Bounds on the lowest ²A₁ and ⁴B₂ levels of three electrons on charges 3/2, 1/2, 1/2 and 1/2 (square, R = 2.5 bohr)

Three electrons move in the continuum around fixed point charges: X(1), X(2), X(3) and X(4) go round a square of side R, where R = 2.5. In atomic units Ĥ = h₁ + h₂ + h₃ + 1/r₁₂ + 1/r₁₃ + 1/r₂₃, with h = −∇²/2 − (3/2)/r_X(1) − (1/2)/r_X(2) − (1/2)/r_X(3) − (1/2)/r_X(4). Energies omit the Coulomb energy among the centres, 2·(1/4)/2.5 + 2·(3/4)/2.5 + (1/4)/3.536 + (3/4)/3.536 ≈ 1.083. The point group is C2v, with X(1) at (0, 0, 1.18), X(2) at (0, 1.77, −0.59), X(3) at (0, 0, −2.36) and X(4) at (0, −1.77, −0.59). In each of the sectors ²A₁ (totally symmetric) and ⁴B₂ (transforming like y), the levels are E₀ ≤ E₁ ≤ …, with each multiplet counted once. Enclose E₀.

Bounds are rounded outwards (lower ones and ρ down, upper ones up). Percentage gaps come from the printed numbers.

The states of h below −0.219 are counted by the eigenvalues above 1 of its Birman–Schwinger kernel. Expanding that in 1540 Sturmians, with a bound on the rest, shows that eigenvalue number 30 is at most 0.969, so there are only 29: 12×a₁ + 7×b₂ + 7×b₁ + 3×a₂. Gaussian orbitals |i⟩ approximate those, and 3×a₁ + b₂ + 2×b₁ more allow for correlation. Bounds on their residuals prove h ≥ Σ eᵢ|i⟩⟨i| − 0.219(1 − P), where P projects on all 35. These are the main ones used below, with their radius about the centre of charge, their mean inverse distance from each kind of centre (which shows where they sit) and their e:

orbital | √⟨r²⟩ | ⟨1/r_X(1)⟩ | ⟨1/r_X(2)⟩ | ⟨1/r_X(3)⟩ | e
1a₁ | 1.56 | 1.47 | 0.42 | 0.30 | −1.6777
2a₁ | 2.34 | 0.49 | 0.51 | 0.59 | −0.9862
1b₂ | 2.58 | 0.44 | 0.54 | 0.33 | −0.8549
1b₁ | 2.83 | 0.45 | 0.35 | 0.30 | −0.7279
3a₁ | 3.8 | 0.44 | 0.29 | 0.23 | −0.6259
4a₁ | 3.5 | 0.36 | 0.36 | 0.54 | −0.5832
2b₂ | 3.8 | 0.34 | 0.33 | 0.30 | −0.5120
5a₁ | 4.4 | 0.29 | 0.29 | 0.26 | −0.4572
1a₂ | 4.3 | 0.27 | 0.28 | 0.23 | −0.4433

Without repulsion a configuration has its bare energy, the sum of its e. Bazley's projection restores part of the repulsion: by Cauchy–Schwarz, 1/r₁₂ is at least the operator that is (Q r₁₂ Q)⁻¹ on a set Q of orbital pairs and 0 elsewhere. One use of it is to split Ĥ into pairs, as half the sum of hᵢ + hⱼ + 2/rᵢⱼ. Each term is then above −2.018 (³A₁) as a triplet and −2.122 (¹A₁) as a singlet. That gives (3/4)(−2.018 − 2.122) ≥ −3.105 for doublets, which have on average 3/2 pairs of each kind, and (3/2)(−2.018) ≥ −3.027 for quartets, whose three pairs are all triplets. With the three projected repulsions kept together, a state with an electron outside P is only known to lie above the other two electrons' bound plus that electron's −0.219. That is a ceiling on the bounds, at −2.631 − 0.219 = −2.850 for doublets and −2.321 − 0.219 = −2.540 for quartets. With all pairs in Q, the sectors with the lowest bounds are:

sector | lowest configuration | bare | configurations | E₀ ≥
²A₁ | (1a₁)² 2a₁ | −1.6777 − 1.6777 − 0.9862 = −4.3416 | 3862 | −2.937
²B₂ | (1a₁)² 1b₂ | −1.6777 − 1.6777 − 0.8549 = −4.2103 | 3498 | ceiling
²B₁ | (1a₁)² 1b₁ | −1.6777 − 1.6777 − 0.7279 = −4.0833 | 3642 | ceiling
²A₂ | (1a₁)² 1a₂ | −1.6777 − 1.6777 − 0.4433 = −3.7987 | 3278 | ceiling
⁴B₂ | 1a₁ 2a₁ 1b₂ | −1.6777 − 0.9862 − 0.8549 = −3.5188 | 1613 | −2.556
⁴B₁ | 1a₁ 2a₁ 1b₁ | −1.6777 − 0.9862 − 0.7279 = −3.3918 | 1668 | ceiling
⁴A₁ | 1a₁ 2a₁ 3a₁ | −1.6777 − 0.9862 − 0.6259 = −3.2898 | 1676 | ceiling
⁴A₂ | 1a₁ 1b₂ 1b₁ | −1.6777 − 0.8549 − 0.7279 = −3.2605 | 1588 | ceiling

The next bare energies in ²A₁ are (1a₁)² 3a₁ at −3.9813, (1a₁)² 4a₁ at −3.9386 and (1a₁)² 5a₁ at −3.8126. The next bare energies in ⁴B₂ are 1a₁ 2a₁ 2b₂ at −3.1759, 1a₁ 1b₂ 3a₁ at −3.1585 and 1a₁ 1b₂ 4a₁ at −3.1158. With Q limited to pairs of the lowest orbitals (52 s in all), the ceiling and the first two levels' bounds are:

orbitals | ²A₁ ceiling | E₀ ≥ | E₁ ≥ | ⁴B₂ ceiling | E₀ ≥ | E₁ ≥
2 | −2.900 | −3.388 | −3.307 | −2.752 | −3.193 | −3.159
3 | −2.898 | −3.305 | −3.262 | −2.625 | −2.850 | −2.850
4 | −2.897 | −3.304 | −3.261 | −2.557 | −2.850 | −2.819
6 | −2.886 | −3.124 | −3.108 | −2.551 | −2.844 | −2.741
9 | −2.884 | −3.106 | −2.996 | −2.549 | −2.739 | −2.629
13 | −2.882 | −2.995 | −2.978 | −2.548 | −2.626 | −2.610
29 | −2.878 | −2.972 | ceiling | −2.546 | −2.565 | ceiling
32 | −2.864 | −2.956 | ceiling | −2.542 | −2.558 | ceiling
35 | −2.850 | −2.937 | ceiling | −2.540 | −2.556 | ceiling

For a normalized ψ of K symmetrized correlated Gaussians, λ = ⟨Ĥ⟩ is an upper bound and r = (Ĥ − λ)ψ is the residual. If λ < ρ ≤ E₁, then (Ĥ − E₀)(Ĥ − ρ) ≥ 0, which gives Temple's E₀ ≥ λ − ‖r‖²/(ρ − λ). Even with half its kinetic energy, h is certified to stay above −3.1. So with T the electrons' kinetic energy and any s > 0, Ĥ + c ≥ (T + s)/2 for c = 9.3 + s/2. Dividing the product by Ĥ + c discounts the residual's short wavelengths, and gives the weighted bound E₀ ≥ λ − μ(ρ + c)/(ρ − λ) for a certified μ ≥ 2⟨r|(T + s)⁻¹|r⟩. Both norms are rounded up far enough to cover the rounding of λ.

²A₁ has ρ = −2.85, s = 2 and c = 10.3:

K | λ | ‖r‖² | μ | Temple's bound | weighted bound | seconds
2 | −2.802 | 2.01 | 0.122 | no bound | no bound | 0.3
4 | −2.836 | 1.50 | 0.0686 | no bound | no bound | 0.6
8 | −2.861 | 1.16 | 0.0368 | −108.4 | −27.785 | 1.3
16 | −2.877 | 0.853 | 0.0184 | −34.5 | −7.955 | 3.2
32 | −2.884 | 0.469 | 0.00723 | −16.7 | −4.469 | 8.9
64 | −2.887 | 0.313 | 0.00235 | −11.35 | −3.361 | 31
128 | −2.888 | 0.174 | 0.000713 | −7.47 | −3.028 | 120

In the last row ρ − λ = 0.038, so the weighted bound subtracts 0.000713·7.45/0.038 ≤ 0.140.

⁴B₂ has ρ = −2.54, s = 2 and c = 10.3:

K | λ | ‖r‖² | μ | Temple's bound | weighted bound | seconds
2 | −2.451 | 1.59 | 0.109 | no bound | no bound | 0.2
4 | −2.498 | 1.13 | 0.0502 | no bound | no bound | 0.6
8 | −2.522 | 0.934 | 0.0292 | no bound | no bound | 1.4
16 | −2.535 | 0.630 | 0.0136 | no bound | no bound | 3.3
32 | −2.541 | 0.420 | 0.00567 | −422.6 | −46.541 | 10
64 | −2.543 | 0.230 | 0.00164 | −79.3 | −6.786 | 34
128 | −2.544 | 0.141 | 0.000509 | −37.8 | −3.532 | 120

In the last row ρ − λ = 0.004, so the weighted bound subtracts 0.000509·7.76/0.004 ≤ 0.988.

Here are the lower bounds together. In brackets is each one's gap to the best upper bound, relative to the ionization energy (the ion's ground energy, from a separate trial function, less this level's upper bound: −2.594 + 2.888 = 0.294 for ²A₁) and the mean electron repulsion (0.853 for ⁴B₂).

method | ²A₁ | ⁴B₂
bare | −4.3416 (494%) | −3.5188 (114%)
pairs | −3.105 (74%) | −3.027 (57%)
Bazley, 35 orbitals | −2.937 (17%) | −2.556 (1.4%)
Temple | −7.47 (1559%) | −37.8 (4133%)
weighted | −3.028 (48%) | −3.532 (116%)
E₀ ∈ | [−2.937, −2.888] | [−2.556, −2.544]

⁴B₂ − ²A₁ is in [0.332, 0.393], and the first row whose bound on ⁴B₂ proves that order is "Bazley, 35 orbitals". The lowest doublet is ²A₁, as the same methods give at least −2.850 in every other sector. The lowest quartet is ⁴B₂, as the same methods give at least −2.540 in every other sector. The last trial functions have these means, which are not bounds (Σ runs over the electrons or their pairs, and equivalent centres are averaged):

state | kinetic energy | r₁₂ | Σ1/rᵢⱼ | Σ1/r_X(1) | Σ1/r_X(2) | Σ1/r_X(3)
²A₁ | 1.771 | 3.44 | 1.202 | 2.681 | 1.230 | 1.217
⁴B₂ | 1.722 | 4.09 | 0.853 | 2.160 | 1.296 | 1.166